A moment hierarchy for spins 7/2 on a cuboctahedron

All 12 sites have spin s = 7/2. H = Σ J Sᵢ·Sⱼ over 24 bonds:
J = 1 on the path 1–2–…–12, 1–3, 1–6, 1–7, 2–8, 2–9, 3–5, 4–9, 4–10, 5–11, 6–11, 7–12, 8–12, 10–12
It has 6.9×10¹⁰ states and 48 site symmetries. Enclose its ground-state energy E₀.

Bounds are rounded outwards (lower ones down, upper ones up). Gaps and percentages come from the printed bounds.

Luttinger–Tisza. The matrix J has det(x − J) = x³(x + 2)⁵(x − 2)³(x − 4). Its lowest eigenvalue is −2 (5-fold), so J + μ ⪰ 0 for μ = 2. Then H + ½Σ μSᵢ² is a sum of squares, and E₀ ≥ −½Σ μ s(s+1) = −½(12×2×15.75) ≥ −189.00. With s² instead, unentangled states have ⟨H⟩ ≥ −147.00.

Or split H into solvable pieces and their symmetry images, and add up the minima. S(A) sums the spins on the sites A:
  0.5 S(1,2,3)² ≥ 0.5×(1/2)×(3/2) = 0.375 [8 images]
Subtract the squares' s(s+1) terms, 12×15.75 = 189. So E₀ ≥ 8×0.375 − 189 = −186. Luttinger–Tisza's optimum would make 0.5 S(1,2,3)² ≈ 0.00, below its minimum.

From above, couple spins of sizes a and b to c (a ⊗ b → c), step by step. In a coupled state Sᵢ acts as gᵢS(A) (projection theorem), with g = 1 at first. Joining A to B adds the energy K times the product S(A)·S(B), where K = Σ J gᵢgⱼ over the bonds between them:
  Align S(1,5,8,10) to 14: g = 1/4.
  Align S(2,4) to 7: g = 1/2.
  Align S(3,9) to 7: g = 1/2.
  Align S(6,12) to 7: g = 1/2.
  Align S(7,11) to 7: g = 1/2.
  S(6,12) with S(7,11), 7 ⊗ 7 → 7: product (56 − 56 − 56)/2 = −28, K = 4×1×(1/2)×(1/2) = 1, energy −28; g scales by 1/2 and 1/2.
  S(1,5,8,10) with S(6,7,11,12), 14 ⊗ 7 → 7: product (56 − 210 − 56)/2 = −105, K = 8×1×(1/4)×(1/4) = 0.5, energy −52.5; g scales by (210 − 105)/56 = 15/8 and −7/8.
  S(2,4) with S(3,9), 7 ⊗ 7 → 7: product (56 − 56 − 56)/2 = −28, K = 4×1×(1/2)×(1/2) = 1, energy −28; g scales by 1/2 and 1/2.
  S(1,5,6,7,8,10,11,12) with S(2,3,4,9), 7 ⊗ 7 → 0: product (0 − 56 − 56)/2 = −56, K = 8×1×(1/4)×(15/32) = 0.9375, energy −52.5.
So E₀ ≤ −2×28 − 2×52.5 = −161, with S = 0.

Matrix-product states of spin 0 keeping 10, 30, 100 and 300 multiplets (48 s) certify E₀ ≤ −158.67, −164.99, −166.14 and −166.34. From below, minimize ⟨H⟩ over moments that obey ⟨O†O⟩ ≥ 0 for O in a growing span of operators, and two commutator conditions that any ground state meets. Quadratics are Sᵢ·Sⱼ, Sᵢ×Sⱼ and the symmetric traceless tensors SᵢᵃSⱼᵇ (also with i = j). Gaps are relative to the best trial energy, −166.34:
  the identity and the 12 spins, which is Luttinger–Tisza with the best μ (4 moments, <0.1 s): E₀ ≥ −189.00, gap 14%
  + quadratics on the 24 bonds (39 moments, <0.1 s): E₀ ≥ −173.56, gap 4.3%
  + quadratics on 60 pairs within distance 2 (73 moments, 0.1 s): E₀ ≥ −173.06, gap 4.0%
  + quadratics on all 66 pairs (73 moments, 0.1 s): E₀ ≥ −172.92, gap 4.0%
  + ⟨[H, Sᵢ·Sⱼ×Sₖ]⟩ = 0 (73 moments, <0.1 s): E₀ ≥ −172.85, gap 3.9%
  + ⟨[O†, [H, O]]⟩ ≥ 0 (73 moments, 0.3 s): E₀ ≥ −171.12, gap 2.9%
  + Sᵢ(Sⱼ·Sₖ) and Sᵢ·Sⱼ×Sₖ on connected sites (489 moments, 0.8 s): E₀ ≥ −168.53, gap 1.3%
So −14.045 ≤ E₀/12 ≤ −13.861. Entanglement gains at least −147 + 166.34 = 19.34, and the enclosure's width, 2.19, is 11% of that.

The quadratics gain 16.08 in reaching −172.92. That bound falls to −175.94 (19% of the gain lost) without Sᵢ·Sⱼ, falls to −189.00 (100% of the gain lost) without Sᵢ×Sⱼ and falls to −173.04 (under 1% of the gain lost) without the tensors.

Uncertified mean ⟨Sᵢ·Sⱼ⟩ in the last relaxation (trial state in brackets):
  distance 1: −7.02 (−6.93) on 24 pairs like 1–2
  distance 2: 1.04 (−2.16) on 24 pairs like 1–4, 5.14 (8.16) on 12 pairs like 1–5
  distance 3: −2.10 (4.30) on 6 pairs like 1–10
The pieces' gap of 12% arises as the trial state's unrounded correlations give 0.5 S(1,2,3)² ≈ 2.8 against 0.375.

With ⟨H⟩ at most the trial energy, quadratics and commutators certify that in any ground state ⟨Sᵢ·Sⱼ⟩, averaged over the 24 pairs like 1–4, is in [−5.57, 6.1], which leaves its sign open. Likewise S(S+1) ≤ 20.8, so the total spin is at most 4.